Certified bond orders and charges of an acyclic C₁₂H₁₄ dication in the Hubbard model

The neutral parent is C₁₂H₁₄, with the SMILES [CH2]C=C(C=C)C([CH2])=C(C=C)C=C. Its 12 carbons, numbered in that order, have one π orbital each, and the 11 bonds are 1–2–3–4–5, 6–7, 8–9–10, 11–12, 3–6, 6–8 and 8–11. The Hamiltonian is H = −t Σ hᵢⱼ + U Σ nᵢ↑nᵢ↓, where hᵢⱼ = Σσ (c†ᵢσ cⱼσ + h.c.) hops along a bond. Here t = 1 and U = 4, so energies are in units of t.

Consider the lowest state of this finite lattice model with 10 π electrons and total spin S = Sᶻ = 0, or the equal mixture if there are several. We bound its expectation values of 11 local operators X, such as h₁₂, n₂, n₇↑n₇↓ and S₁·S₂. A bond's order is ⟨hᵢⱼ⟩/2.

Bounds are rounded outwards (lower ones down, upper ones up, after a tiny safety margin that can shift even round values). Ratios and percentages come from the printed numbers.

The Hückel levels are ±2.236, ±1.732, ±1 (three times) and 0 (twice), so 10 free electrons close a shell below a gap of 1.000. A Lanczos vector of spin 0 over 627,264 determinants shows that the lowest singlet has ⟨H⟩ ≤ −8.5523, against −6.7433 for the best determinant found, a correlation energy of 1.8090. So that singlet's ⟨X⟩ lies between the least and greatest values over all moments that obey its ceiling on ⟨H⟩, make ⟨A†B⟩ a positive semidefinite matrix, and have ⟨A†Z⟩ = 0 for Z = Σnᵢ − 10 and the total Sᶻ and S⁺. They are also invariant under spin rotations and the eight permutations of the atoms that preserve H. A and B run over 1, cᵢσ, nᵢ, nᵢ↑nᵢ↓, cᵢ↑cᵢ↓ and the spins Sᵢ and the families below, together with adjoints, spin-rotated images and i ↔ j.

level | added | moments | ⟨H⟩ ≥ | room under the ceiling | room/correlation energy | seconds for all X
1 | nᵢ↓cᵢ↑ on the 12 atoms | 190 | −9.6553 | 1.1030 | 61% | 4.2
2 | Sᶻᵢcⱼ↑ + S⁻ᵢcⱼ↓ on the 11 bonds; Sᶻᵢcₖ↑ + S⁻ᵢcₖ↓ on the 13 pairs i, k two bonds apart | 614 | −8.7962 | 0.2439 | 13% | 23
3 | c†ⱼ↓cᵢ↑cᵢ↓ on the 11 bonds; c†ᵢσ cⱼσ′ and cᵢσ cⱼσ′ on the 11 bonds; nᵢcⱼ↑ on the 11 bonds | 1394 | −8.6351 | 0.0828 | 4.6% | 130
4 | stationarity conditions, ⟨[H, A†B]⟩ = 0, true of any eigenstate, for A and B of the form cᵢ↑ or nᵢ↓cᵢ↑ | 1394 | −8.6272 | 0.0749 | 4.1% | 130

Each end of each interval on ⟨X⟩ has its own verified certificate.

X | free electrons | level 1 | level 2 | level 3 | level 4 | symmetry-averaged trial state
h₁₂ | 1.650 | [0.66, 1.69] | [0.95, 1.50] | [1.093, 1.415] | [1.182, 1.323] | 1.290
h₂₃ | 1.025 | [0.31, 1.29] | [0.71, 1.14] | [0.783, 1.039] | [0.837, 0.979] | 0.902
h₃₆ | 0.894 | [−0.09, 1.35] | [0.43, 1.09] | [0.597, 0.981] | [0.677, 0.879] | 0.775
h₆₇ | 1.447 | [−0.39, 1.94] | [0.57, 1.63] | [0.850, 1.462] | [1.001, 1.307] | 1.223
h₁₂ − h₃₆ | 0.756 | [−0.30, 1.46] | [0.03, 0.87] | [0.213, 0.711] | [0.352, 0.601] | 0.515
n₂ | 1.000 | [0.55, 1.06] | [0.72, 0.99] | [0.786, 0.940] | [0.832, 0.892] | 0.869
n₃ | 0.733 | [0.37, 1.22] | [0.52, 0.96] | [0.602, 0.858] | [0.682, 0.772] | 0.719
n₆↑n₆↓ | 0.250 | [−0.01, 0.46] | [0.00, 0.23] | [0.029, 0.162] | [0.064, 0.106] | 0.090
n₇↑n₇↓ | 0.090 | [−0.01, 0.41] | [−0.001, 0.156] | [0.002, 0.096] | [0.018, 0.055] | 0.036
S₁·S₂ | −0.255 | [−0.68, 0.68] | [−0.52, −0.24] | [−0.485, −0.333] | [−0.462, −0.360] | −0.428
S₃·S₆ | −0.075 | [−0.70, 0.70] | [−0.27, 0.05] | [−0.190, −0.014] | [−0.166, −0.026] | −0.092

Level 2 proves that bond 1–2 has a higher order than 3–6, that atom 2 has a positive π charge and that atom 3 has a positive π charge. Level 3 proves that the interaction lowers ⟨S₁·S₂⟩. Level 4 proves that the interaction lowers ⟨n₇↑n₇↓⟩. Subtracting level 4's intervals of h₁₂ and h₃₆ would give [0.303, 0.646], 1.38 times as wide as bounding the difference itself. Stationarity narrows the intervals by 20% for S₃·S₆ up to 68% for n₆↑n₆↓.

A worse trial state raises the ceiling. At level 3 the interval for h₃₆ then grows like this:

ceiling raised by | room | interval | width/√room
0 | 0.0828 | [0.597, 0.981] | 1.3
0.08 | 0.1628 | [0.504, 1.045] | 1.3
0.2 | 0.2828 | [0.396, 1.111] | 1.3
1 | 1.0828 | [−0.075, 1.323] | 1.3

From the first row to the third, the width goes as the room to the power 0.51, near the ½ expected if the least energy at fixed ⟨X⟩ is quadratic in ⟨X⟩.